A one-dimensional cluster A₃BC with contact forces

The real line holds three bosons A of mass 1, one particle B of mass 1 and one particle C of mass 2. H = Σpᵢ²/2mᵢ + Σgᵢⱼδ(xᵢ − xⱼ) over ten pairs (ħ = 1), where g(AA) = −1, g(AB) = −1, g(AC) = −2 and g(BC) = −1. Is A₃BC stable, and where is the bottom E of its spectrum?

Decimal bounds, including those on the margin of stability, are rounded outwards (lower ones down, upper ones up). Percentages come from the printed bounds.

A pair of reduced mass μ has the cusp exp(−κ|x|), with κ = −μg: κ(AA) = 1 × 1/2 = 1/2, κ(AB) = 1 × 1/2 = 1/2, κ(AC) = 2 × 2/3 = 4/3 and κ(BC) = 1 × 2/3 = 2/3. So A₂ is bound at −½ × 1/2 × 1 = −1/4, AB is bound at −½ × 1/2 × 1 = −1/4, AC is bound at −½ × 4/3 × 2 = −4/3 and BC is bound at −½ × 2/3 × 1 = −1/3.

Hall–Post: the internal kinetic energy is the sum of the pairs' relative ones with weights (mᵢ + mⱼ)/6, and each weight divides that pair's energy. That gives E ≥ −3 × (1/4)/(1/3) − 3 × (1/4)/(1/3) − 3 × (4/3)/(1/2) − (1/3)/(1/2) = −79/6 ≥ −13.1667.

Barta: E is at least the least Hψ/ψ of any positive ψ. The product ψ of the ten cusps cancels every δ, and decays in each gap at the rate a = Σκ of the pairs spanning it. With vᵢ = −∂ᵢ ln ψ/mᵢ, the ten orderings up to reflection have
ordering | a | v | Hψ/ψ = −Σ½mv² | probability, rounded to sum to 1
AAABC | 17/6, 14/3, 11/2, 14/3 | −17/6, −11/6, −5/6, 5/6, 7/3 | −71/6 | 0.0513
AAACB | 17/6, 14/3, 11/2, 13/6 | −17/6, −11/6, −5/6, 5/3, 13/6 | −67/6 | 0.1104
AABAC | 17/6, 14/3, 29/6, 14/3 | −17/6, −11/6, −1/6, 1/6, 7/3 | −67/6 | 0.0584
AABCA | 17/6, 14/3, 29/6, 17/6 | −17/6, −11/6, −1/6, 1, 17/6 | −193/18 | 0.0961
AACAB | 17/6, 14/3, 4, 13/6 | −17/6, −11/6, 1/3, 11/6, 13/6 | −59/6 | 0.1519
AACBA | 17/6, 14/3, 4, 17/6 | −17/6, −11/6, 1/3, 7/6, 17/6 | −21/2 | 0.1161
ABAAC | 17/6, 4, 29/6, 14/3 | −17/6, −7/6, −5/6, 1/6, 7/3 | −21/2 | 0.0681
ABACA | 17/6, 4, 29/6, 17/6 | −17/6, −7/6, −5/6, 1, 17/6 | −181/18 | 0.1121
ACAAB | 17/6, 29/6, 4, 13/6 | −17/6, −1, 5/6, 11/6, 13/6 | −169/18 | 0.1466
BAAAC | 13/6, 4, 29/6, 14/3 | −13/6, −11/6, −5/6, 1/6, 7/3 | −59/6 | 0.0890
The least value, in AAABC, proves E ≥ −71/6 ≥ −11.8334. The probabilities go as 1/Πa, and averaging with their unrounded values gives E ≤ −10.3289.

The v need not be a gradient. Squaring ∂ᵢ + mᵢvᵢ proves E ≥ −max Σ½mv² whenever the separation speeds of two neighbours, before and after their exchange, add up to at least −2g: 2 for AA, 2 for AB, 4 for AC and 2 for BC. The optimum rounds to this, with v reversed and negated in mirror images.
ordering | v | Σ½mv²
AAABC | −2.71, −1.71, −0.71, 0.82, 2.16 | 10.38795
AAACB | −2.75, −1.75, −0.75, 1.53, 2.19 | 10.3327
AABAC | −2.72, −1.72, −0.26, 0.21, 2.26 | 10.34185
AABCA | −2.76, −1.76, −0.2, 0.92, 2.87 | 10.34245
AACAB | −2.84, −1.84, 0.21, 1.93, 2.33 | 10.3466
AACBA | −2.81, −1.81, 0.32, 1.2, 2.8 | 10.3285
ABAAC | −2.74, −1.32, −0.78, 0.22, 2.32 | 10.3358
ABACA | −2.8, −1.3, −0.86, 1.01, 2.91 | 10.38895
ACAAB | −2.92, −1.08, 0.87, 1.87, 2.37 | 10.36495
BAAAC | −2.37, −1.79, −0.79, 0.21, 2.37 | 10.3615
In AACAB, for instance, AA has 2 × 1 = 2, AC has 2.05 + 1.95 = 4 with ACAAB, CA has 1.72 + 2.28 = 4 with AAACB and AB has 0.4 + 1.6 = 2 with AACBA. Hence E ≥ −10.38895.

For an upper bound, let the rate in a gap depend freely on the two groups that it separates: a = 2.8 for A–A₂BC, 2.3 for B–A₃C, 4.6 for C–A₃B, 4.6 for A₂–ABC, 4.1 for AB–A₂C, 4.9 for AC–A₂B and 5.4 for BC–A₃.
ordering | probability | v | Σ½mv² | contacts Σga
AAABC | 0.0557 | −2.8, −1.8, −0.8, 0.8, 2.3 | 11.47 | −2.8 − 4.6 − 5.4 − 4.6 = −17.4
AAACB | 0.1114 | −2.8, −1.8, −0.8, 1.55, 2.3 | 10.91 | −2.8 − 4.6 − 10.8 − 2.3 = −20.5
AABAC | 0.0614 | −2.8, −1.8, −0.3, 0.3, 2.3 | 10.92 | −2.8 − 4.6 − 4.9 − 9.2 = −21.5
AABCA | 0.1008 | −2.8, −1.8, −0.3, 1.05, 2.8 | 10.61 | −2.8 − 4.6 − 4.9 − 5.6 = −17.9
AACAB | 0.1467 | −2.8, −1.8, 0.25, 1.8, 2.3 | 9.868 | −2.8 − 9.2 − 8.2 − 2.3 = −22.5
AACBA | 0.1205 | −2.8, −1.8, 0.25, 1.3, 2.8 | 10.37 | −2.8 − 9.2 − 4.1 − 2.8 = −18.9
ABAAC | 0.0689 | −2.8, −1.3, −0.8, 0.3, 2.3 | 10.42 | −2.8 − 4.1 − 4.9 − 9.2 = −21
ABACA | 0.1131 | −2.8, −1.3, −0.8, 1.05, 2.8 | 10.11 | −2.8 − 4.1 − 9.8 − 5.6 = −22.3
ACAAB | 0.1377 | −2.8, −1.05, 0.8, 1.8, 2.3 | 9.608 | −5.6 − 9.8 − 4.1 − 2.3 = −21.8
BAAAC | 0.0838 | −2.3, −1.8, −0.8, 0.3, 2.3 | 9.920 | −2.3 − 4.1 − 4.9 − 9.2 = −20.5
The unrounded entries give E ≤ −10.3384, and sums of 3, 8 and 24 such functions, with identical particles told apart and then symmetrized, give −10.3418, −10.3443 and −10.3448 (2.3 s).

Against E ≤ −10.3448, relative gaps are 27% for Hall–Post, 14% for Barta and 0.072% for the unrounded v, whose bound is −10.3522 (40 ms). Uncertified, the optimum's multipliers (and the trial state) give probability 0.144 (0.147) to AACAB, 0.132 (0.137) to ACAAB and 0.119 (0.118) to AACBA, the trial state's three likeliest orderings, while ⟨δ⟩ is 1.37 (1.37) for AA, 1.26 (1.26) for AB, 1.89 (1.89) for AC and 1.46 (1.47) for BC.

The same bound on the fragments gives thresholds of at least −7.1147 for B + A₃C, at least −5.6301 for A + A₂BC, at least −3.8719 for AB + A₂C, at least −2.6205 for A₂ + ABC, −5/2 for C + A₃B, −7/3 for AC + A₂B and −4/3 for BC + A₃. So A₃BC is stable, by at least 3.2301, or about 31% of |E|.